Certified bond orders and charges of a C₁₁H₁₁ cation with one heptagon in the Hubbard model

The neutral parent is C₁₁H₁₁, with the SMILES [CH2]C=C1C=CC=CC=C1C=C. Its 11 carbons, numbered in that order, have one π orbital each, and the 11 bonds are 1–2–…–11 and 3–9. The Hamiltonian is H = −t Σ hᵢⱼ + U Σ nᵢ↑nᵢ↓, where hᵢⱼ = Σσ (c†ᵢσ cⱼσ + h.c.) hops along a bond. Here t = 1 and U = 1.5, so energies are in units of t.

Consider the lowest state of this finite lattice model with 10 π electrons and total spin S = Sᶻ = 0, or the equal mixture if there are several. We bound its expectation values of 12 local operators X, such as h₁₂, n₂, n₁↑n₁↓ and S₁·S₂. A bond's order is ⟨hᵢⱼ⟩/2.

Bounds are rounded outwards (lower ones down, upper ones up). Ratios and percentages come from the printed numbers.

The Hückel levels are −2.233, −1.564, −1.481, −1, −0.673, 0.311, 0.365, 1, 1.272, 1.833 and 2.170, so 10 free electrons close a shell below a gap of 0.984. Atom by atom, the frontier orbitals are (0.47, 0.32, −0.26, −0.23, 0.10, 0.30, 0.10, −0.23, −0.26, 0.32, 0.47) at −0.673 and (0.41, −0.13, −0.37, −0.13, 0.41, 0, −0.41, 0.13, 0.37, 0.13, −0.41) at 0.311. A Lanczos vector of spin 0 over 213,444 determinants shows that the lowest singlet has ⟨H⟩ ≤ −10.9363, against −10.4865 for the best determinant found, a correlation energy of 0.4498. So that singlet's ⟨X⟩ lies between the least and greatest values over all moments that obey its ceiling on ⟨H⟩, make ⟨A†B⟩ a positive semidefinite matrix, and have ⟨A†Z⟩ = 0 for Z = Σnᵢ − 10 and the total Sᶻ and S⁺. They are also invariant under spin rotations and the symmetry (1↔11, 2↔10, 3↔9, 4↔8, 5↔7). A and B run over 1, cᵢσ, nᵢ, nᵢ↑nᵢ↓, cᵢ↑cᵢ↓ and the spins Sᵢ and the families below, together with adjoints, spin-rotated images and i ↔ j.

level | added | moments | ⟨H⟩ ≥ | room under the ceiling | room/correlation energy | seconds for all X
1 | nᵢ↓cᵢ↑ on the 11 atoms | 302 | −11.1942 | 0.2579 | 57% | 1.9
2 | Sᶻᵢcⱼ↑ + S⁻ᵢcⱼ↓ on the 11 bonds | 609 | −11.0562 | 0.1199 | 27% | 6.3
3 | Sᶻᵢcₖ↑ + S⁻ᵢcₖ↓ on the 13 pairs i, k two bonds apart; c†ⱼ↓cᵢ↑cᵢ↓ on the 11 bonds | 1864 | −11.0000 | 0.0637 | 14% | 110
4 | stationarity conditions, ⟨[H, A†B]⟩ = 0, true of any eigenstate, for A and B of the form cᵢ↑ or nᵢ↓cᵢ↑ | 1933 | −10.9922 | 0.0559 | 12% | 100

Each end of each interval on ⟨X⟩ has its own verified certificate.

X | free electrons | level 1 | level 2 | level 3 | level 4 | symmetry-averaged trial state
h₁₂ | 1.776 | [1.21, 1.89] | [1.38, 1.85] | [1.484, 1.810] | [1.562, 1.728] | 1.691
h₂₃ | 0.882 | [0.45, 1.33] | [0.58, 1.19] | [0.646, 1.089] | [0.771, 0.953] | 0.846
h₃₄ | 1.193 | [0.67, 1.51] | [0.85, 1.41] | [0.954, 1.349] | [1.061, 1.232] | 1.169
h₃₉ | 1.043 | [0.36, 1.49] | [0.60, 1.35] | [0.739, 1.270] | [0.892, 1.111] | 1.031
h₄₅ | 1.306 | [0.82, 1.60] | [0.99, 1.50] | [1.075, 1.435] | [1.169, 1.331] | 1.269
h₁₂ − h₂₃ | 0.894 | [−0.04, 1.39] | [0.24, 1.23] | [0.429, 1.137] | [0.616, 0.950] | 0.845
n₂ | 1.008 | [0.70, 1.21] | [0.80, 1.14] | [0.856, 1.099] | [0.949, 1.001] | 0.982
n₄ | 0.877 | [0.62, 1.16] | [0.70, 1.07] | [0.751, 1.013] | [0.841, 0.923] | 0.879
n₁↑n₁↓ | 0.205 | [0.00, 0.28] | [0.045, 0.236] | [0.068, 0.212] | [0.106, 0.157] | 0.138
n₂↑n₂↓ | 0.254 | [0.03, 0.33] | [0.087, 0.276] | [0.110, 0.249] | [0.153, 0.190] | 0.179
S₁·S₂ | −0.296 | [−0.62, 0.62] | [−0.50, −0.27] | [−0.472, −0.312] | [−0.428, −0.362] | −0.402
S₂·S₃ | −0.073 | [−0.57, 0.57] | [−0.24, 0.00] | [−0.176, −0.031] | [−0.162, −0.045] | −0.088

Level 2 proves that bond 1–2 has a higher order than 2–3. Level 3 proves that the interaction lowers ⟨S₁·S₂⟩. Level 4 proves that the interaction lowers ⟨n₁↑n₁↓⟩ and that atom 4 has a positive π charge. No level proves that atom 2 has a positive π charge, as in the trial state. Subtracting level 4's intervals of h₁₂ and h₂₃ would give [0.609, 0.957], 1.04 times as wide as bounding the difference itself. Stationarity narrows the intervals by 19% for S₂·S₃ up to 79% for n₂.

A worse trial state raises the ceiling. At level 3 the interval for h₂₃ then grows like this:

ceiling raised by | room | interval | width/√room
0 | 0.0637 | [0.646, 1.089] | 1.8
0.06 | 0.1237 | [0.555, 1.171] | 1.8
0.2 | 0.2637 | [0.405, 1.299] | 1.7
1 | 1.0637 | [−0.082, 1.659] | 1.7

From the first row to the third, the width goes as the room to the power 0.49, near the ½ expected if the least energy at fixed ⟨X⟩ is quadratic in ⟨X⟩.